¹⁰⁷Sn in the d5/2–g7/2–s1/2–d3/2–h11/2 shell model with a Gaussian force, spin 5/2

¹⁰⁷Sn is modelled as seven neutrons outside an inert ¹⁰⁰Sn core, in the finite basis of the orbits 1d5/2, 0g7/2, 2s1/2, 1d3/2 and 0h11/2 at ε = 0, 0.2, 2.4, 2.6 and 3 MeV. They interact only through the force v exp(−r₁₂²/(0.6 b)²), for oscillator orbitals of length b, with v = −60 MeV in spin singlets and 12 MeV in triplets. Bound E, the lowest of the 14,473 levels with spin I = 5/2 and either parity.

Bounds are rounded outwards (lower ones down, upper ones up). Gaps come from the printed numbers.

Some diagonal elements of the interaction V, in MeV:
d5/2–d5/2, J = 0, 2, 4: −1.09, −0.27, −0.13
d5/2–g7/2, J = 1…6: 0.12, 0.02, 0.03, −0.10, 0.01, −0.39
d5/2–s1/2, J = 2, 3: −0.48, 0.07
g7/2–g7/2, J = 0, 2, 4, 6: −1.12, −0.31, −0.15, −0.07
g7/2–s1/2, J = 3, 4: 0.05, −0.19
s1/2–s1/2, J = 0: −1.07
Between J = 0 pairs in d5/2, g7/2, s1/2, d3/2, h11/2, V ≈ [−1.09, −0.56, −0.41, −0.97, −0.64; −0.56, −1.12, −0.26, −0.42, −1.32; −0.41, −0.26, −1.07, −0.33, −0.32; −0.97, −0.42, −0.33, −0.69, −0.56; −0.64, −1.32, −0.32, −0.56, −1.28].

Average over all determinants of (d5/2)⁶ (g7/2)¹. Pair counts times means of the unrounded V are 15·(−0.239) for d5/2–d5/2 and 6·(−0.109) for d5/2–g7/2. With Σε = 0.2, this centroid, taken without regard to spin, is −4.04.

H is the sum over 21 pairs of V + (ε₁ + ε₂)/6, whose lowest eigenvalues are at least −3.064 (J = 0⁺), −1.225 (J = 2⁺), −0.822 (J = 0⁺) and −0.693 (J = 4⁺). So E ≥ 21·(−3.064) ≥ −64.35. By Sasaki's bound one pair state holds at most (7 − 1)/2 = 3 pairs, so filling the multiplets gives E ≥ 3·(−3.064) + 15·(−1.225) + 3·(−0.822) ≥ −30.04.

Minimizing ⟨H⟩ over two-body density matrices that obey necessary conditions gives a lower bound. Coupled to good angular momentum, the matrix has 160 entries, with ⟨I²⟩ = 35/4 (which fixes the spin only on average). D, Q and G require ⟨O†O⟩ ≥ 0 for O = aa, a†a† and a†a, and T1 and T2 require ⟨O†O + OO†⟩ ≥ 0 for a†a†a† and a†a†a, in blocks labelled by the rank and parity of O. Where a row's optimum clearly violates a block not yet imposed, one is named.
conditions | blocks, largest size | E ≥ | gap | violated eigenvalue | time
D | 17, 9 | −44.71 | 2007% | G(1⁺): −1.6 | 60 ms
DQ | 34, 9 | −44.71 | 2007% | G(1⁺): −1.6 | 0.1 s
DG | 37, 14 | −7.23 | 65% | T2(3/2⁺): −0.093 | 0.2 s
DQG | 54, 14 | −7.23 | 65% | T2(3/2⁺): −0.093 | 0.2 s
+T1 | 81, 37 | −7.23 | 65% | T2(3/2⁺): −0.076 | 1 s
+T2 | 112, 118 | −7.06 | 56% | – | 12 s
From above, diagonalization in the better parity sector (100,267 states, 22 s) gives −5.97. So −7.06 ≤ E ≤ −5.97 MeV, with the lower bound from the +T2 row, whose own certificate isn't printed. Gaps to that upper bound are shares of 1.93 MeV, the trial state's gain below the centroid.

In the trial state, the DQG certificate's squares make up its gap of 1.26 MeV (G 92%, D 8%). Of its 20 G blocks, these matter most. Listed, from unrounded values, are the lowest eigenvalue at the DQ optimum, the MeV lost if the block is dropped, its squares' value in the trial state, and the main transitions in its leading square.
block | eigenvalue | loss | value | transitions
(1⁺) | −1.58 | 5.2 | 0.40 | 28% h11/2→h11/2, 19% d3/2→d5/2, 14% g7/2→g7/2
(3⁺) | −1.58 | 1.2 | 0.36 | 46% h11/2→h11/2, 23% d5/2→d5/2, 15% s1/2→d5/2
(5⁺) | −1.58 | 0.31 | 0.07 | 92% h11/2→h11/2, 4% g7/2→g7/2
(2⁻) | −0.79 | 0.17 | 0.01 | 93% h11/2→g7/2, 7% g7/2→h11/2
(3⁻) | −0.55 | 0.069 | 0.04 | 61% h11/2→d5/2, 34% h11/2→g7/2
(2⁺) | −1.42 | 0.056 | 0.14 | 27% d3/2→g7/2, 25% d3/2→d5/2, 19% s1/2→d5/2
(4⁻) | −0.48 | 0.049 | 0.02 | 38% h11/2→g7/2, 30% h11/2→d3/2, 16% d3/2→h11/2
(4⁺) | −1.32 | 0.021 | 0.10 | 37% d3/2→d5/2, 20% s1/2→g7/2, 14% g7/2→d5/2

The orbits' occupations (uncertified), and the number of pairs in the fullest J = 0 state:
optimum | d5/2 | g7/2 | s1/2 | d3/2 | h11/2 | pairs
DQ | 1.89 | 2.17 | 0.51 | 0.89 | 1.54 | 14.82
DQG | 3.41 | 2.96 | 0.08 | 0.21 | 0.33 | 2.34
+T1 | 3.42 | 2.96 | 0.08 | 0.21 | 0.33 | 2.34
+T2 | 3.40 | 2.99 | 0.07 | 0.20 | 0.34 | 2.33
diagonalization | 3.49 | 3.04 | 0.06 | 0.15 | 0.26 | 1.82

With ⟨H⟩ ≤ −5.97 added, the last rung proves that the lowest state has, on average, 1.20 to 5.52 nucleons in d5/2, 0.98 to 5.27 in g7/2, 0.00 to 0.80 in s1/2, 0.00 to 1.07 in d3/2 and 0.00 to 1.28 in h11/2. So d5/2 holds at least 0.48 fewer than the 6 of simple filling.